Temple and Schur bounds for Fe₄ as a sulfide-bridged chain

All 4 sites are Fe²⁺ (s = 2). H = Σ J Sᵢ·Sⱼ over 3 bonds (model values, cm⁻¹):
J = 80 on 2–3
J = 50 on 1–2
J = 45 on 3–4
Bound E(S), the lowest energy of total spin S, and find the ground state's spin.

Bounds are rounded outwards (lower ones down, upper ones up), and the squared elements w and the terms of Schur's sum are rounded up. Errors and differences come from the printed numbers.

With S(…) summing spins, H is H₀ = 50 S(1,3)·S₂ plus V = 30 S₂·S₃ + 45 S₃·S₄. If S(1,3) and S(1,2,3) have spins a and b, H₀ has Kambe's levels ε = −25 a(a+1) + 25 b(b+1) − 150. Piece by piece,
  30 S₃·S(2,4) ≥ −30×2×(4 + 1) = −300
  15 S₃·S₄ ≥ −15×2×(2 + 1) = −90
Pairs in several pieces get their full J: 30 + 15 = 45 on 3–4. So V ≥ −300 − 90 = −390.

By Weyl, a sector's nth level is at least its nth ε − 390; ρ is this bound for n = 2. Its first Kambe state has ⟨H⟩ = η ≥ E, where each bond of V adds J × projection factors × the dot product of the groups it joins. V's squared elements w to other states follow from 6j symbols, and only nonzero ones are listed. Temple gives E ≥ η − Σw/(ρ − η) if η < ρ. The Schur complement gives E ≥ L if L < ρ and Σ w/(ε − 390 − L) ≤ η − L.

S = 0, 5 multiplets: (a, b) = (4, 2) at ε = −500, (3, 2) at −300, (2, 2) at −150, (1, 2) at −50, …
  η = −500 + 30×(1/2)×(−10) + 45×(5/6)×(−6) = −875, and ρ = −690.
  To (3, 2) at −300: w = (30 − 45)²×9/7 < 289.3
  Temple: E ≥ −875 − 289.3/185 ≥ −876.564.
  Schur: L = −876.551 works, as 289.3/186.551 ≤ 1.5508 ≤ 1.551.

S = 1, 12 multiplets: (a, b) = (4, 2) at ε = −500, (3, 1) at −400, (4, 3) at −350, (3, 2) at −300, …
  η = −500 + 30×(1/2)×(−10) + 45×(5/6)×(−5) = −837.5, and ρ = −790.
  To (3, 1) at −400: w = 45²×81/70 < 2343.3
  To (4, 3) at −350: w = 45²×5/9 = 1125
  To (3, 2) at −300: w = (6×30 − 5×45)²×1/28 < 72.322
  To (3, 3) at −150: w = 45²×1/105 < 19.286
  Temple: E ≥ −837.5 − 3559.908/47.5 ≥ −912.446, worse than Weyl's −890.
  Schur: L = −874.174 works, as 2343.3/84.174 + 1125/134.174 + 72.322/184.174 + 19.286/334.174 ≤ 27.83877 + 8.38464 + 0.39269 + 0.05772 = 36.67382 ≤ 36.674.

S = 2, 16 multiplets: (a, b) = (4, 2) at ε = −500, (3, 1) at −400, (4, 3) at −350, (2, 0) at −300, …
  η = −500 + 30×(1/2)×(−10) + 45×(5/6)×(−3) = −762.5, and ρ = −790.
  To (3, 1) at −400: w = 45²×27/10 = 5467.5
  To (4, 3) at −350: w = 45²×10/7 < 2893
  To (3, 2) at −300: w = (2×30 − 45)²×9/28 < 72.33
  To (3, 3) at −150: w = 45²×6/245 < 49.6
  Temple fails, as η ≥ ρ.
  Schur: L = −862.323 works, as 5467.5/72.323 + 2893/122.323 + 72.33/172.323 + 49.6/322.323 ≤ 75.5984 + 23.6505 + 0.4198 + 0.1539 = 99.8226 ≤ 99.823.

S = 3, 17 multiplets: (a, b) = (4, 2) at ε = −500, (3, 1) at −400, (4, 3) at −350, (3, 2) at −300, …
  η = −500 + 30×(1/2)×(−10) + 0 = −650, and ρ = −790.
  To (3, 1) at −400: w = 45²×108/35 < 6248.6
  To (4, 3) at −350: w = 45²×15/7 < 4339.3
  To (3, 2) at −300: w = 30²×9/7 < 1157.2
  To (3, 3) at −150: w = 45²×9/245 < 74.388
  Temple fails, as η ≥ ρ.
  Schur: L = −836.727 works, as 6248.6/46.727 + 4339.3/96.727 + 1157.2/146.727 + 74.388/296.727 ≤ 133.72569 + 44.86132 + 7.88676 + 0.2507 = 186.72447 ≤ 186.727.

Diagonalization certifies −875.82816 ≤ E(0) ≤ −875.82815. Errors from that upper end, relative to η − E ≈ −875 + 875.82815 = 0.82815, with Schur and Ritz keeping the lowest Kambe states exactly:
  Weyl: ≥ −890 (1711%)
  Temple: ≥ −876.564 (89%)
  1 state: ≥ −876.551 (87%), ≤ −875 (100%)
  2 states: ≥ −875.8312 (0.37%), ≤ −875.8245 (0.44%)
  3 states: ≥ −875.82817 (<0.01%), ≤ −875.82814 (<0.01%)
Second-order perturbation theory, −875 − 289.3/200 ≈ −876.447, is too low by 75% of η − E.

For other spins Weyl gives E(4) ≥ −890 from (4, 2), E(5) ≥ −740 from (4, 3), E(6) ≥ −540 from (4, 4), and no less for the rest. Schur improves that to E(4) ≥ −760.628. So S = 0 is lowest, by between −874.174 + 875.82815 = 1.65415 and −837.5 + 875.82816 = 38.32816 cm⁻¹.